Boundary terms in a cluster bound for the extended Hubbard model on the sawtooth chain at n = 5/6

Spin-½ electrons move on an infinite one-dimensional lattice with sites A and B in each cell. Each cell's bonds, with the far end's cell offset in brackets, are of two types:
  α (base): A–A(1), with t = 1
  β (teeth): A–B, B–A(1), with t = 1.5
Coordination numbers are 4 for A, and 2 for B.

  H = Σ_bonds [−t T_ij + V n_i n_j] + Σ_sites U d_i,

with T_ij = Σ_σ (c†_iσ c_jσ + h.c.), n_i = n_i↑ + n_i↓ and d_i = n_i↑ n_i↓. Here V = −0.5 and U = 4. There are n = 5/6 electrons per site, or 5/3 per cell, and e is the ground-state energy per site.

Take the cluster A0 B0 A1 B1 A2 B2, with sites numbered 1 to 6 in that order. Sites are named by position, so B1 is site B of cell 1. Which equalities between the means of equivalent operators raise its lower bound on e most, once the weights of H's own terms are optimized?

Bounds are rounded outwards (lower ones down, upper ones up). Gaps and percentages come from the printed numbers.

Averaging a ground state over the lattice's symmetries keeps its energy and gives equivalent terms equal means. So if a cluster operator h has the same total coefficient, for each type of term, as one cell of H − μ Σ n_i, then 2e − (5/3)μ = ⟨h⟩, which is at least the lowest level λ of h over all sectors of particle number and Sᶻ. Each bound has its own best μ, and a cluster's means refer to a mixture of the lowest states of h with the right density. The cluster has the bonds α 13 35, β 12 23 34 45 56. Equal weights give
  h = −0.5(T_13 + T_35) − 0.6(T_12 + T_23 + T_34 + T_45 + T_56) + (4/3)(d_1 + d_2 + d_3 + d_4 + d_5 + d_6) − 0.25(n_1 n_3 + n_3 n_5) − 0.2(n_1 n_2 + n_2 n_3 + n_3 n_4 + n_4 n_5 + n_5 n_6) − μ[(1/3)(n_1 + n_2 + n_3 + n_4 + n_5 + n_6)],
and e ≥ −2.1952 at μ ≈ 0.00. The largest sector has 400 states. Some of the means that should agree are (uncertified)
  d_1 0.077, d_3 0.135, d_5 0.146;
  d_2 0.080, d_4 0.083, d_6 0.043;
  T_13 0.923, T_35 0.754;
  n_1 n_3 0.582, n_3 n_5 0.744;
  T_12 1.406, T_23 1.002, T_34 1.010, T_45 1.167, T_56 1.082;
  n_1 n_2 0.419, n_2 n_3 0.559, n_3 n_4 0.594, n_4 n_5 0.618, n_5 n_6 0.675;
  n_1 0.772, n_3 0.869, n_5 0.926;
  n_2 0.767, n_4 0.804, n_6 0.862.
The optimized weights, at μ = 0.08, round to
  h = −0.39 T_13 − 0.61 T_35 − 0.16 T_12 − 0.84 T_23 − 1.01 T_34 − 0.55 T_45 − 0.44 T_56 + 0.13 d_1 + 2.61 d_3 + 1.26 d_5 + 1.43 d_2 + 2.39 d_4 + 0.18 d_6 − 0.26 n_1 n_3 − 0.24 n_3 n_5 − 0.05 n_1 n_2 − 0.25 n_2 n_3 − 0.29 n_3 n_4 − 0.02 n_4 n_5 − 0.39 n_5 n_6 + 0.14 n_1 − 0.19 n_3 − 0.03 n_5 − 0.1 n_2 − 0.4 n_4 + 0.42 n_6.
With 0, 1, 2, … electrons the lowest levels are about 0.00, −1.93, −3.52, −3.97, −4.303, −4.308, −4.281, −4.17, −3.83, −3.17, −2.19, −0.48, 1.68. The proved minimum gives e ≥ [−4.3076 + 0.08 × 5/3]/2 ≥ −2.0872. A separate certificate, not shown, has less rounded coefficients, and its own minimum over all particle numbers gives −2.0871.

Upper bounds come from trial states. Uncorrelated sites, filled at random so as to minimize just the on-site terms, have energy −25/48. A Hartree–Fock state (local spins up to 0.19, a net spin of 0.07 per site) gives e ≤ −1.8363. Matrix-product states of bond dimension 16, 40 and 100 give e ≤ −1.9978, −2.0032 and −2.0042. A gap is the distance from a lower bound to −2.0042, relative to the energy −25/48 + 2.0042 ≈ 1.4834 gained over the uncorrelated sites.

If operators F and G are equivalent in the lattice, a multiple of F − G may be added to h, and the best one forces ⟨F⟩ = ⟨G⟩. We write S_i for the spin at i, X_ij = Σ_σ (c†_iσ c_jσ + h.c.) n_i,−σ and Y_ij = Σ_σ (c†_iσ c_jσ + h.c.)(n_i,−σ − n_j,−σ)². For the five types of operator whose means disagree most, among simple ones on up to three orbitals, imposing just the most violated relation gives
  T_36 − T_14, with mean 0.270: e ≥ −2.0717;
  n_5 T_36 − n_3 T_14, with mean 0.232: e ≥ −2.0761;
  n_4 T_36 − n_2 T_14, with mean 0.231: e ≥ −2.0761;
  n_2 T_36 − n_6 T_25, with mean 0.184: e ≥ −2.0787;
  Y_36 − Y_25, with mean 0.124: e ≥ −2.0807.
Each step below makes such trials and keeps the best, reoptimizing all coefficients. An arrow is a translation, and ~ another symmetry.
step | F | G | their sites | ⟨F⟩, ⟨G⟩ before | both after | lower bound | its rise as a share of the starting gap
1 | T_36 | T_14 | A1 B2 → A0 B1 | −0.188, −0.458 | −0.299 | −2.0717 | 19%
2 | n_3 T_46 | n_1 T_24 | A1 B1 B2 → A0 B0 B1 | 0.203, 0.117 | 0.143 | −2.0670 | 5.7%
3 | Y_23 | Y_56 | B0 A1 ~ A2 B2 | 0.760, 0.686 | 0.736 | −2.0643 | 3.3%
4 | n_5 T_14 | n_1 T_25 | A2 A0 B1 ~ A0 B0 A2 | −0.178, −0.265 | −0.197 | −2.0634 | 1.1%
5 | n_1 S_2·S_3 | n_3 S_1·S_2 | A0 B0 A1 ~ A1 A0 B0 | −0.124, −0.161 | −0.136 | −2.0619 | 1.8%
6 | X_26 | X_62 | B0 B2 ~ B2 B0 | −0.131, −0.176 | −0.145 | −2.0609 | 1.2%
7 | X_43 | X_45 | B1 A1 ~ B1 A2 | 0.376, 0.343 | 0.362 | −2.0599 | 1.2%
8 | X_23 | X_21 | B0 A1 ~ B0 A0 | 0.373, 0.344 | 0.361 | −2.0591 | 1.0%
9 | n_2 T_14 | n_4 T_36 | B0 A0 B1 → B1 A1 B2 | −0.227, −0.246 | −0.237 | −2.0587 | 0.5%

At step 3 the largest mismatch, 0.075 between n_5 T_14 and n_1 T_25, would have gained 0.0009, against 0.0027 for the one kept.

Optimizing the weights of H's terms imposes 18 relations and gives −2.0871. Whole families, with P_ij = c†_i↑ c†_i↓ c_j↓ c_j↑ + h.c., S_ij = ½ c†_i σ c_j + h.c. (σ being the Pauli matrices) and R_kij = c†_k↑ c†_k↓ (c_i↓ c_j↑ + c_j↓ c_i↑) + h.c., add to that:
family | more relations | lower bound | share of that gap closed
+ S_k·S_ij | 28 | −2.0626 | 30%
+ n_k T_ij | 28 | −2.0655 | 26%
+ T_ij | 3 | −2.0679 | 23%
+ R_kij | 28 | −2.0701 | 21%
+ n_k S_i·S_j | 28 | −2.0707 | 20%
+ X_ij | 20 | −2.0724 | 18%
+ d_k T_ij | 28 | −2.0751 | 14%
+ d_k S_i·S_j | 28 | −2.0763 | 13%
+ Y_ij | 8 | −2.0782 | 11%
+ S_i·S_j | 8 | −2.0803 | 8.2%
+ n_i d_j | 20 | −2.0843 | 3.4%
+ n_k n_i n_j | 8 | −2.0844 | 3.3%
+ P_ij | 8 | −2.0850 | 2.5%
+ n_i n_j | 3 | −2.0859 | 1.4%
+ d_i d_j | 8 | −2.0868 | 0.4%
+ the families on up to two orbitals together | 78 | −2.0527 | 41%
The first eight families' largest mismatches at the optimized weights are S_5·S_24 0.142 against S_3·S_46 0.056; n_5 T_36 −0.335 against n_3 T_14 −0.567; T_36 −0.188 against T_14 −0.458; R_635 −0.015 against R_413 −0.076; n_5 S_3·S_6 −0.008 against n_3 S_2·S_5 −0.055; X_36 −0.063 against X_52 −0.169; d_5 T_36 −0.090 against d_3 T_14 −0.124; d_3 S_5·S_6 −0.024 against d_5 S_2·S_3 −0.033.
The last row took 14 s from a warm start, and the nine chosen relations reach 83% of its gain over their starting point.

The gap 0.0485 of the best bound splits among the terms of H by the difference of their uncertified means:
term | coefficient per site | mean in the bound | in the best trial state | part of the gap
d_i on A | 2 | 0.1311 | 0.1288 | −0.0046
d_i on B | 2 | 0.0662 | 0.0717 | 0.0110
T_ij on α bonds | −0.5 | 0.6134 | 0.6060 | 0.0037
n_i n_j on α bonds | −0.25 | 0.7666 | 0.7589 | 0.0019
T_ij on β bonds | −1.5 | 1.1064 | 1.0790 | 0.0411
n_i n_j on β bonds | −0.5 | 0.5787 | 0.5881 | −0.0047
These approximate parts add up to 0.0484.

Result: −2.0527 ≤ e ≤ −2.0042, a gap of 3.3%. The lower bound comes from adding the families on up to two orbitals together, by a separate certificate that is not shown. The best mean-field energy found, −1.8363, is too high by 0.1679 to 0.2164.